Ground state of 9 particles with the Yukawa repulsion exp(−r)/r on a spherical cap

9 identical classical particles lie on the part z ≥ −1/2 of the sphere ρ² + z² = 1 (ρ is the distance from the z axis). Each of the 36 pairs adds v = exp(−r)/r, with r the straight-line distance. Enclose the lowest energy E₀ over all configurations.

Bounds, including the cost of any other n, are rounded outwards (lower ones down, upper ones up). Gaps come from the printed bounds.

The tangent in r² at r = 1.5 gives v ≥ 0.33469 − 0.082641r² (rounded outwards). All points lie in a ball of squared radius 1, so Σ_pairs r² ≤ 81, and E₀ ≥ 5.35. A regular 9-gon at ρ = 1 has the distances 0.684, 1.286, 1.732, 1.97. Unrounded, they give v = 0.738, 0.215, 0.102, 0.0708, so E₀ ≤ 10.14.

The best of 600 numerical descents (point group C4v), with its particles grouped by place on the meridian, and with distances and energies from the unrounded positions:
particles | ρ | z | azimuths φ (°) | nearest r | Σv within
1 | 0 | 1 | – | 1.11 | 0
4 | 0.924 | 0.384 | 0 90 180 270 | 1.11 | 1.000430
4 | 0.866 | −0.5 | 45 135 225 315 | 1.119 | 1.163944
Pairs between rows add 1.186849 (1 with 2), 0.408582 (1 with 3), 2.988856 (2 with 3). The total, verified and rounded up, gives E₀ ≤ 6.74867.

Let K(x, x′) = Σ_m K_m(s, s′) cos m(φ − φ′), s being the place on the meridian. If each K_m is a positive semidefinite form in a few functions of s, then Σ_ij K, with i = j included, is a sum of squares. Subtracting it and sharing the one-body terms among the pairs gives E₀ ≥ 36 min [v − 2K(x, x′) + W(x) + W(x′)] with W = −K(x, x)/8. With functions adapted to the trial configuration above, a semidefinite program picks K at sampled positions, and the minimum is then bounded rigorously on small cells that cover all positions. Its dual, the relaxed optimum, is a pair distribution that no configuration need have. The table gives its (uncertified) particle count and mean z in zones cut midway between the rows above. Gaps are relative to 9a|v′(a)| = 5.64, with a = 1.11 the median nearest distance.
functions for m = 0, 1, … | relaxed optimum | lower bound | gap | seconds
3 1 1 | 1.84 at 0.9, 1.11 at 0.69, 6.05 at −0.45 | 5.36 | 25% | 4.6
4 2 1 1 | 0.02 at 0.95, 3.81 at 0.64, 5.17 at −0.5 | 6.255 | 8.8% | 4.7
5 4 3 2 1 | 0.45 at 1, 4.11 at 0.5, 4.44 at −0.5 | 6.7258 | 0.41% | 6.6
7 5 5 4 3 2 2 | 0.7 at 1, 4.04 at 0.45, 4.26 at −0.5 | 6.74547 | 0.057% | 6.6
9 8 7 6 5 5 4 3 2 2 1 | 0.99 at 1, 4 at 0.38, 4.01 at −0.5 | 6.74805 | 0.011% | 8.5

A harmonic costs nothing on a thin ring where its own sum vanishes. On the trial's first row of 4, the unrounded angles give Σ_ij cos m(φ − φ′) = 0, 0, 0, 16, 0, 0, 0, 16, 0, 0 for m = 1 to 10. Most of the best kernel's gap of 0.00062 is lost in passing from sampled positions to whole cells.

The number n of particles with z > cos(3π/16) ≈ 0.831 is 1 in the trial and 0.99 in the best kernel's relaxed optimum. Once n is fixed, pairs with two, one or no particles there can have separate minima. For n = 1 a new kernel gives 8 × 0.19144999 + 28 × 0.18629384 ≥ 6.74782. One more kernel is made for n = 0 and one for n = 2 to 9 together (29 s in all), and each n takes the best bound from any kernel, the earlier ones included:
n | E, at least
0 | 6.76095
1 | 6.74805
2 | 6.81175
3 | 6.88795
4 to 9 | 6.95233
Every ground state thus has n = 1, and any other n costs at least 0.012 more. In all, 6.74805 ≤ E₀ ≤ 6.74867, a gap of 0.011% against the tangent's 25%.